Ising model on the square lattice, with J₁, J₃, J₄, J₅ and h

The infinite square lattice consists of the integer points (x, y), with metric R² = x² + y². Each site has a spin σ = ±1, and H = Σ J σᵢσⱼ − Σ h σᵢ, counting each pair once, with couplings labelled by symmetry class.

class | R² | example | pairs per site
1 | 1 | (0,0) to (1,0) | 2
3 | 4 | (0,0) to (2,0) | 2
4 | 5 | (0,0) to (2,1) | 4
5 | 8 | (0,0) to (2,2) | 2

Bound the ground-state energy per site, E₀, for (J₁, J₃, J₄, J₅, h) = (1, 1, −1, 1, 7), (12, 1, −1, 2, 37), (20, 11, 5, 3, 154), (5, 1, 1, 1, 33) and (20, 9, 8, 4, 115).

With spatial averages M = ⟨σ⟩ and C = ⟨σᵢσⱼ⟩, the energy per site is E = 2J₁C₁ + 2J₃C₃ + 4J₄C₄ + 2J₅C₅ − hM. An inequality that holds in every state of a small cluster can be averaged over all the cluster's symmetry images. That makes it a linear constraint on these moments in any configuration, periodic or not. Below, a, b, c, … are the values on a cluster's sites, in order, and brackets give the classes of their pairs. Each step adds a constraint that the last optimum violates, and minimizes E again. The steps were picked from a wider search, with the final certificate known.

For (1, 1, −1, 1, 7), E = −7M + 2C₁ + 2C₃ − 4C₄ + 2C₅. Term by term, E ≥ −17 at the moments (M, C₁, C₃, C₄, C₅) = (1, −1, −1, 1, −1).
On the pair a (0,0), b (2,2) [in class 5], L₁ = ⟨(1−a)(1−b)⟩ = 1 − 2M + C₅ ≥ 0. It was −2 at the last optimum; now linear programming gives E ≥ −13 at (1, −1, −1, 1, 1).
On (0,0), (2,0) [in class 3], L₂ = ⟨(1−a)(1−b)⟩ = 1 − 2M + C₃ ≥ 0. It was −2; now E ≥ −10 at (0, −1, −1, 1, −1).
On the triangle a (0,0), b (2,0), c (1,2) [ab in class 3; ac, bc in 4], ⟨(a+b−c)²⟩ = 3 + 2C₃ − 4C₄ ≥ 1, as the sum is odd, so L₃ = 1 + C₃ − 2C₄ ≥ 0. It was −2; now E ≥ −9 at (1, −1, 1, 1, 1).
On (0,0), (1,0) [in class 1], L₄ = ⟨(1−a)(1−b)⟩ = 1 − 2M + C₁ ≥ 0. It was −2; now E ≥ −6 at (0, −1, −1, 0, −1).
On (0,0), (1,0), (2,0) [ab, bc in 1; ac in 3], (a+b+c)² ≥ 1 gives L₅ = 1 + 2C₁ + C₃ ≥ 0. It was −2, but (0, −1, 1, 1, −1) still reaches −6.
On (0,0), (2,0), (0,1) [ac in 1; ab in 3; bc in 4], (a−b+c)² ≥ 1 gives L₆ = 1 + C₁ − C₃ − C₄ ≥ 0. It was −2; now E ≥ −23/4 at (1/4, −1/2, 0, 1/2, −1/2).
On a (−1,−1), b (0,0), c (1,0), d (0,1) [bc, bd in 1; ab, cd in a further class 2, with R² = 2; ac, ad in 4], ⟨(b+c+d−a−1)²⟩ = 5 − 4M + 4C₁ − 4C₄ ≥ 1, so L₇ = 1 − M + C₁ − C₄ ≥ 0. It was −1/4; now E ≥ −17/3 at (1/3, −1/3, −1/3, 1/3, −1/3).
On the square a (0,0), b (2,0), c (0,2), d (2,2) [ab, ac, bd, cd in 3; ad, bc in 5], ⟨(a+b+c+d−1)²⟩ = 5 − 8M + 8C₃ + 4C₅ ≥ 1, so L₈ = 1 − 2M + 2C₃ + C₅ ≥ 0. It was −2/3; now E ≥ −11/2 at (1/2, 0, 0, 1/2, 0).
The certificate is E + 11/2 = (7/4)L₁ + (3/2)L₃ + L₄ + L₇ + (1/4)L₈, in which no term is negative. From above, a search of periodic cells suggests σ = −1 only where 2x − y ≡ 0, 3 mod 8 (8-site cell). Per cell 8 of 16, 8 of 16, 8 of 32 and 8 of 16 pairs are antiparallel, which matches the optimum, so E₀ = −11/2.
Relative to the ordering energy (a uniformly random configuration’s energy minus this one’s), 11/2, the gap went 209%, 136%, 82%, 64%, 9.1%, 9.1%, 4.5%, 3.0%, 0, and dropping one constraint reopens it to 64% (L₁), 18% (L₃), 4.5% (L₇) or 3.0% (L₈). Dropping just L₄ costs nothing. For general couplings the multipliers are (4J₅ + h − 4J₁ − 4J₃ − 4J₄)/4 on L₁, (h − 4J₁ − 4J₄ − 4J₅)/2 on L₃, h − 2J₁ − 4J₅ on L₄, 4J₁ + 4J₅ − h on L₇ and (4J₁ + 4J₃ + 4J₄ + 4J₅ − h)/4 on L₈. Varying h alone, the proof holds for 6 ≤ h ≤ 8. Below 6 the structure is beaten by σ = −1 only where 2x + y ≡ 0, 1 mod 4 (4-site cell), with moments (0, −1/2, 0, 1/2, −1). Above 8 it is beaten by σ = +1 everywhere, with moments (1, 1, 1, 1, 1).

For (12, 1, −1, 2, 37), E = −37M + 24C₁ + 2C₃ − 4C₄ + 4C₅. With L₁ to L₈, E ≥ −123/5 at (1/5, −3/5, 1/5, 1/5, −3/5).
On a (0,0), b (1,0), c (2,0), d (0,1), e (1,1), f (2,1), g (0,2), add these lines, whose means follow the arrows:
  −(d + e + f + g) − 2(a + b + c) → −10M
  ab + ad + bc + be + cf + dg + ef → 7C₁
  ac + ag − df → C₃
  −fg → −C₄
  cg → C₅
  bf − eg → 0, in class 2
Over 2⁷ states the least sum is −6, so L₉ = 6 − 10M + 7C₁ + C₃ − C₄ + C₅ ≥ 0. It was −4/5; now E ≥ −67/3 at (1/3, −1/3, 1/3, 1/3, −1/3).
On the sites of L₉, add:
  −(c + f) − 2(a + d) − 3(b + e) → −12M
  3(be + ef) + 2(ab + ad + dg) + bc + cf → 14C₁
  −2df → −2C₃
  −2(af + bg + fg) → −6C₄
  bf + ce − 2eg → 0, in class 2
Over 2⁷ states the least sum is −10, so L₁₀ = 5 − 6M + 7C₁ − C₃ − 3C₄ ≥ 0. It was −2/3; now E ≥ −22 at (2/5, −1/5, 0, 2/5, −1/5).
The certificate is E + 22 = (3/2)L₁ + 3L₄ + (5/2)L₉ + (1/2)L₁₀. Take σ = −1 only where 3x + 2y ≡ 0, 1, 5, 6 mod 12 (12-site cell). Per cell 16 of 24, 10 of 24, 20 of 48 and 16 of 24 pairs are antiparallel, and the moments are (1/3, −1/3, 1/6, 1/6, −1/3), so E₀ = −22.
Relative to the ordering energy, 22, the gap went 12%, 1.5%, 0, and dropping one constraint reopens it to 6.8% (L₁), 9.7% (L₄), 5.7% (L₉) or 1.5% (L₁₀). The simpler choice of σ = −1 only where x − y ≡ 0 mod 3 (3-site cell) has moments (1/3, −1/3, −1/3, 1/3, 1/3), so the certificate's nonzero term is L₁ = 2/3, and it lies (3/2)·(2/3) = 1 above the lower bound.

For (20, 11, 5, 3, 154), E = −154M + 40C₁ + 22C₃ + 20C₄ + 6C₅. With L₁ to L₁₀, E ≥ −106 at (1, 1, 1, −1, 1).
On (0,0), (2,1) [in class 4], L₁₁ = ⟨(1−a)(1−b)⟩ = 1 − 2M + C₄ ≥ 0. It was −2; now E ≥ −77 at (1/2, 0, 0, 0, 0).
On a (0,0), b (2,0), c (0,1), d (2,1), e (0,2), f (2,2) [ac, bd, ce, df in 1; ab, ae, bf, cd, ef in 3; ad, bc, cf, de in 4; af, be in 5], ⟨(a+b+c+d+e+f−3)²⟩ = 15 − 36M + 8C₁ + 10C₃ + 8C₄ + 4C₅ ≥ 1, so L₁₂ = 7 − 18M + 4C₁ + 5C₃ + 4C₄ + 2C₅ ≥ 0. It was −2; now E ≥ −220/3 at (2/3, 1/3, 1/3, 1/3, 1/3).
On a (0,0), b (1,0), c (2,0), d (0,1), e (1,1), f (2,1), g (0,2), k (1,2), l (2,2), add:
  2e − 5(b + d + f + k) − 7(a + c + g + l) → −46M
  ab + ad + bc + cf + dg + fl + gk + kl → 8C₁
  2(ac + ag + cl + gl) + bk + df → 10C₃
  af + ak + bg + bl + cd + ck + dl + fg → 8C₄
  2(al + cg) → 4C₅
  bd + bf + dk + fk − (ae + ce + eg + el) → 0, in class 2
Over 2⁹ states the least sum is −20, so L₁₃ = 10 − 23M + 4C₁ + 5C₃ + 4C₄ + 2C₅ ≥ 0. It was −1/3; now E ≥ −362/5 at (3/5, 1/5, 1/5, 1/5, 3/5).
The certificate is E + 362/5 = 7L₂ + 28L₄ + 8L₁₁ + (1/5)L₁₂ + (14/5)L₁₃. Take σ = −1 only where x − y ≡ 0 mod 5 (5-site cell). Per cell 4 of 10, 4 of 10, 8 of 20 and 2 of 10 pairs are antiparallel, which matches the optimum, so E₀ = −362/5.
Relative to the ordering energy, 362/5, the gap went 46%, 6.4%, 1.3%, 0, and dropping one constraint reopens it to 2.6% (L₂), 11% (L₄), 5.5% (L₁₁), 0.37% (L₁₂) or 1.3% (L₁₃). As C₁ = 1/5 + L₄ + (2/5)L₁₂ − (2/5)L₁₃, any configuration within ε of E₀ has 1/5 − (1/7)ε ≤ C₁ ≤ 1/5 + 2ε.

For (5, 1, 1, 1, 33), E = −33M + 10C₁ + 2C₃ + 4C₄ + 2C₅. With L₁ to L₁₃, E ≥ −397/25 at (3/5, 1/5, 9/25, 1/5, 1/5).
On a (−1,0), b (0,0), c (1,0), d (2,0), e (0,1), f (2,1), g (−1,2), k (0,2), l (1,2), m (2,2), add:
  −2(a + g) − 3e − 5(b + d + f + k + m) − 6(c + l) → −44M
  bc + be + cd + df + ek + fm + kl + lm → 8C₁
  ac + ag + bd + bk + cl + dm + ef + gl + km → 9C₃
  bf + bl + ck + cm + de + dl + em + fk → 8C₄
  al + bm + cg + dk → 4C₅
  cf + fl − (ae + eg) → 0, in class 2
Over 2¹⁰ states the least sum is −19, so L₁₄ = 19 − 44M + 8C₁ + 9C₃ + 8C₄ + 4C₅ ≥ 0. It was −4/25; now E ≥ −111/7 at (5/7, 3/7, 3/7, 3/7, 3/7).
The certificate is E + 111/7 = (8/7)L₁ + (1/14)L₂ + (58/7)L₄ + (16/7)L₁₁ + (3/14)L₁₄. Take σ = −1 only where 4x − y ≡ 0, 3 mod 14 (14-site cell). Per cell 8 of 28, 8 of 28, 16 of 56 and 8 of 28 pairs are antiparallel, which matches the optimum, so E₀ = −111/7.
Relative to the ordering energy, 111/7, the gap went 0.14%, 0, and dropping one constraint reopens it to 9.3% (L₁), 13% (L₄), 10% (L₁₁) or 0.14% (L₁₄). Dropping just L₂ costs nothing. As C₅ = 3/7 + (3/7)L₁ − (9/7)L₂ − (8/7)L₄ − (8/7)L₁₁ + (1/7)L₁₄, any configuration within ε of E₀ has 3/7 − 18ε ≤ C₅ ≤ 3/7 + (2/3)ε.

For (20, 9, 8, 4, 115), E = −115M + 40C₁ + 18C₃ + 32C₄ + 8C₅. With L₁ to L₁₄, E ≥ −65 at (1/9, −7/9, 5/9, −7/9, −7/9).
On the parallelogram a (0,−1), b (0,0), c (2,0), d (2,1) [ab, cd in 1; bc in 3; ac, bd in 4; ad in 5], ⟨(a+b+c+d−1)²⟩ = 5 − 8M + 4C₁ + 2C₃ + 4C₄ + 2C₅ ≥ 1, so L₁₅ = 2 − 4M + 2C₁ + C₃ + 2C₄ + C₅ ≥ 0. It was −16/9; now E ≥ −635/11 at (3/11, −5/11, −1/11, −5/11, 1).
On a (−1,0), b (0,0), c (1,0), d (0,2) [ab, bc in 1; ac, bd in 3; ad, cd in 4], ⟨(a+b+c+d−1)²⟩ = 5 − 8M + 4C₁ + 4C₃ + 4C₄ ≥ 1, so L₁₆ = 1 − 2M + C₁ + C₃ + C₄ ≥ 0. It was −6/11; now E ≥ −437/8 at (3/8, −1/4, 1/4, −1/4, 1/4).
On a (0,0), b (1,0), c (2,0), d (3,0), e (0,1), f (3,1), g (0,2), k (1,2), l (2,2), m (3,2), add:
  −2(e + f) − 5(a + d + g + m) − 7(b + c + k + l) → −52M
  2(ab + bc + cd + gk + kl + lm) + ae + df + eg + fm → 16C₁
  2(bk + cl) + ac + ag + bd + dm + gl + km → 10C₃
  2(ak + bg + bl + ck + cm + dl) + bf + ce + el + fk → 16C₄
  al + bm + cg + dk → 4C₅
  ad + gm − 2ef → 0, in a further class 6, with R² = 9
Over 2¹⁰ states the least sum is −22, so L₁₇ = 11 − 26M + 8C₁ + 5C₃ + 8C₄ + 2C₅ ≥ 0. It was −1; now E ≥ −207/4 at (1/4, −1/2, 1/2, −1/2, 1/2).
The certificate is E + 207/4 = (89/8)L₄ + (25/8)L₁₁ + (9/4)L₁₅ + (11/8)L₁₆ + (23/8)L₁₇. Take σ = −1 only at (0,0), (2,0), (3,1), (0,2), (1,3), (3,3), with periods (4,0), (0,4) (16-site 4×4 cell). Per cell 24 of 32, 8 of 32, 48 of 64 and 8 of 32 pairs are antiparallel, which matches the optimum, so E₀ = −207/4.
Relative to the ordering energy, 207/4, the gap went 26%, 12%, 5.6%, 0, and dropping one constraint reopens it to 2.5% (L₄), 2.4% (L₁₁), 4.3% (L₁₅), 0.76% (L₁₆) or 5.6% (L₁₇). For general couplings the multipliers are (20J₁ − 20J₃ + 8J₄ − 20J₅ − h)/8 on L₄, (4J₁ − 20J₃ + 40J₄ − 20J₅ − h)/8 on L₁₁, (4J₁ − 4J₃ + 8J₄ + 4J₅ − h)/4 on L₁₅, (12J₁ + 4J₃ + 24J₄ − 28J₅ − 3h)/8 on L₁₆ and (4J₃ + 4J₅ + h − 4J₁ − 8J₄)/8 on L₁₇. Varying h alone, the proof holds for 92 ≤ h ≤ 356/3. Below 92 the structure is beaten by σ = −1 only where x + y ≡ 0 mod 2 (2-site √2×√2 cell), with moments (0, −1, 1, −1, 1).

The searches whose results were kept took 2 s.